Effective mass along ∇x from the ground state's density, in a tetragonal lattice with space group P4̄2₁c

In the infinite continuum, H = −∇² + (∇²√ρ)/√ρ has ground state √ρ, where

ρ = 1 − 0.4 C₁ − 0.2 C₂ − 0.4 C₃
C₁ = cos x cos z + cos y cos z
C₂ = cos x sin 2z − cos y sin 2z
C₃ = sin 2x sin y − sin x sin 2y

The coordinates are the phases of the reciprocal basis vectors, in which ∇² = ∂x² + ∂y² + 0.75∂z². For small k along ∇x the lowest band is φ|k|². Bound φ = m/m*, which is also a mean-field condensate's superfluid fraction at this density.

Bounds and percentage ranges are rounded outwards (lower limits down, upper ones up). Percentages come from the printed numbers.

For periodic u, the state √ρ exp(iκ(x + u)) has energy κ²J, where J = ⟨ρ|∇(x + u)|²⟩ is a mean over the cell. The best u is exact to order κ², so φ = min J. Subdividing the cell proves 0.1 ≤ ρ ≤ 1.9, so φ ≥ 0.1. By Cauchy–Schwarz, any conserved current also gives a lower bound. A uniform one gives φ ≥ 1/⟨1/ρ⟩ ≥ 0.76, and straight streamlines (Leggett) the mean of each line's harmonic mean, φ ≥ 0.83. At fixed x, ρ averages to 1, so no u(x) improves on φ ≤ 1.

Any u has a residual r = ∇·ρ∇(x + u), and correcting it would lower J by exactly ⟨r (−∇·ρ∇)⁻¹ r⟩. Replacing ρ there by its extremes puts the minimum between J − R/0.1 and J − R/1.9, where R = ⟨r (−∇²)⁻¹ r⟩. These 30 waves are needed, with −∇²f = tf:

wave | t | mean square
f₁ = sin x cos z | 1.75 | 1/4
f₂ = sin x sin 2z | 4 | 1/4
f₃ = cos 2x sin y | 5 | 1/4
f₄ = cos x sin 2y | 5 | 1/4
f₅ = sin x cos y | 2 | 1/4
f₆ = sin x cos y sin z | 2.75 | 1/8
f₇ = cos x sin y cos z | 2.75 | 1/8
f₈ = sin 2x | 4 | 1/2
f₉ = sin 2x sin z | 4.75 | 1/4
f₁₀ = sin 2y cos z | 4.75 | 1/4
f₁₁ = cos x sin y sin 2z | 5 | 1/8
f₁₂ = sin x cos y cos 2z | 5 | 1/8
f₁₃ = sin 2x cos 2z | 7 | 1/4
f₁₄ = sin 2y sin 2z | 7 | 1/4
f₁₅ = cos 2x sin 2y cos z | 8.75 | 1/8
f₁₆ = sin x cos y sin 3z | 8.75 | 1/8
f₁₇ = sin 3x cos y | 10 | 1/4
f₁₈ = sin x cos 3y | 10 | 1/4
f₁₉ = cos 3x sin y cos z | 10.75 | 1/8
f₂₀ = sin 2x sin 3z | 10.75 | 1/4
f₂₁ = cos x sin 3y cos z | 10.75 | 1/8
f₂₂ = cos 2x sin 2y sin 2z | 11 | 1/8
f₂₃ = cos 3x sin y sin 2z | 13 | 1/8
f₂₄ = cos x sin 3y sin 2z | 13 | 1/8
f₂₅ = sin x cos y cos 4z | 14 | 1/8
f₂₆ = sin 4x | 16 | 1/2
f₂₇ = sin 2x cos 4z | 16 | 1/4
f₂₈ = sin 3x cos 3y | 18 | 1/4
f₂₉ = sin 4x cos 2y | 20 | 1/4
f₃₀ = sin 2x cos 4y | 20 | 1/4

∇x·∇C₁ = −f₁, ∇x·∇C₂ = −f₂ and ∇x·∇C₃ = 2 f₃ − f₄. So u = 0 has r = 0.4 f₁ + 0.2 f₂ − 0.8 f₃ + 0.4 f₄ and R = 0.4²×(1/4)/1.75 + 0.2²×(1/4)/4 + 0.8²×(1/4)/5 + 0.4²×(1/4)/5 ≈ 0.06536, giving 0.346 ≤ φ ≤ 0.966, which gains nothing from below. Next vary u in f₁, f₂, f₃ and f₄.

−∇·(C₁∇f₁) = (1/2) f₅ + (1/2) f₈ + (5/4) f₁₂ + (7/8) f₁₃
−∇·(C₂∇f₁) = −(1/8) f₆ + (5/16) f₉ − (13/8) f₁₆ + (17/16) f₂₀
−∇·(C₃∇f₁) = −(1/8) f₇ − (3/8) f₁₀ + (11/8) f₁₅ − (15/8) f₁₉
−∇·(C₁∇f₂) = (5/4) f₆ + (7/8) f₉ + (11/4) f₁₆ + (13/8) f₂₀
−∇·(C₂∇f₂) = −(1/2) f₅ + (1/2) f₈ + (7/2) f₂₅ − 2 f₂₇
−∇·(C₃∇f₂) = f₁₁ − (3/2) f₁₄ + (5/2) f₂₂ − 3 f₂₃
−∇·(C₁∇f₃) = (3/2) f₇ + 3 f₁₅ + (7/2) f₁₉
−∇·(C₂∇f₃) = (3/2) f₁₁ − 3 f₂₂ + (7/2) f₂₃
−∇·(C₃∇f₃) = (1/4) f₅ − (5/4) f₁₇ − (5/4) f₁₈ + 2 f₂₆ + (9/4) f₂₈ − (5/2) f₂₉
−∇·(C₁∇f₄) = (3/2) f₇ + 2 f₁₀ + 3 f₁₅ + (7/2) f₂₁
−∇·(C₂∇f₄) = −(3/2) f₁₁ + 2 f₁₄ + 3 f₂₂ − (7/2) f₂₄
−∇·(C₃∇f₄) = (1/4) f₅ − (1/2) f₈ + (5/4) f₁₇ − (5/4) f₁₈ − (9/4) f₂₈ + (5/2) f₃₀

With coefficients c₁, c₂, c₃ and c₄, J = 1 − 0.2 c₁ − 0.1 c₂ + 0.4 c₃ − 0.2 c₄ + 0.4375 c₁² + c₂² + 1.25 c₃² + 1.25 c₄². Near its minimum, u = 0.23 f₁ + 0.05 f₂ − 0.16 f₃ + 0.08 f₄ has J ≈ 0.9346 and
r = −0.0025 f₁ + 0.033 f₅ + 0.01925 f₆ − 0.0595 f₇ + 0.035 f₈ + 0.031875 f₉ + 0.0295 f₁₀ − 0.052 f₁₁ + 0.115 f₁₂ + 0.0805 f₁₃ + 0.002 f₁₄ + 0.0305 f₁₅ − 0.01975 f₁₆ + 0.12 f₁₇ + 0.04 f₁₈ − 0.3965 f₁₉ + 0.081375 f₂₀ + 0.112 f₂₁ + 0.194 f₂₂ − 0.172 f₂₃ − 0.056 f₂₄ + 0.035 f₂₅ − 0.128 f₂₆ − 0.02 f₂₇ − 0.216 f₂₈ + 0.16 f₂₉ + 0.08 f₃₀.
Then R ≈ 0.00606 (its largest parts being 30% from f₁₉, 11% from f₂₈ and 8.4% from f₂₆), so 0.874 ≤ φ ≤ 0.932. The best u has the symmetry of ∇x·∇ρ, and all such waves up to a cutoff give:

symmetrized waves in u | J ≤ | φ ≥ | φ ≤ | width/(1 − φ) | time
15 with t ≤ 5 | 0.934 | 0.880 | 0.931 | 70% | 5 ms
33 with t ≤ 9 | 0.934 | 0.883 | 0.931 | 65% | 1 ms
76 with t ≤ 16 | 0.929 | 0.911 | 0.929 | 25% | 6 ms
168 with t ≤ 26.75 | 0.9272 | 0.9228 | 0.9270 | 5.7% | 3 ms
374 with t ≤ 45.75 | 0.92666 | 0.92583 | 0.92662 | 1.1% | 27 ms

So 1.07919 ≤ m*/m ≤ 1.08012. The table's percentages take 1 − φ as 0.07338. Second order in ρ − 1 gives 1 − 0.06536, which is provably too high, by 10% to 12% of 1 − φ. Along ∇z, φ lies in [0.9456, 0.9458], so that direction is lighter.

Changing the modulation gives:

ρ | second order | certified φ
1 − 0.2 C₁ − 0.1 C₂ − 0.2 C₃ | 0.9837 | [0.9832, 0.9833]
1 − 0.2 C₂ − 0.4 C₃ | 0.9575 | [0.9536, 0.9540]
1 − 0.4 C₁ − 0.4 C₃ | 0.9371 | [0.9307, 0.9310]
1 − 0.4 C₁ − 0.2 C₂ | 0.9746 | [0.9730, 0.9731]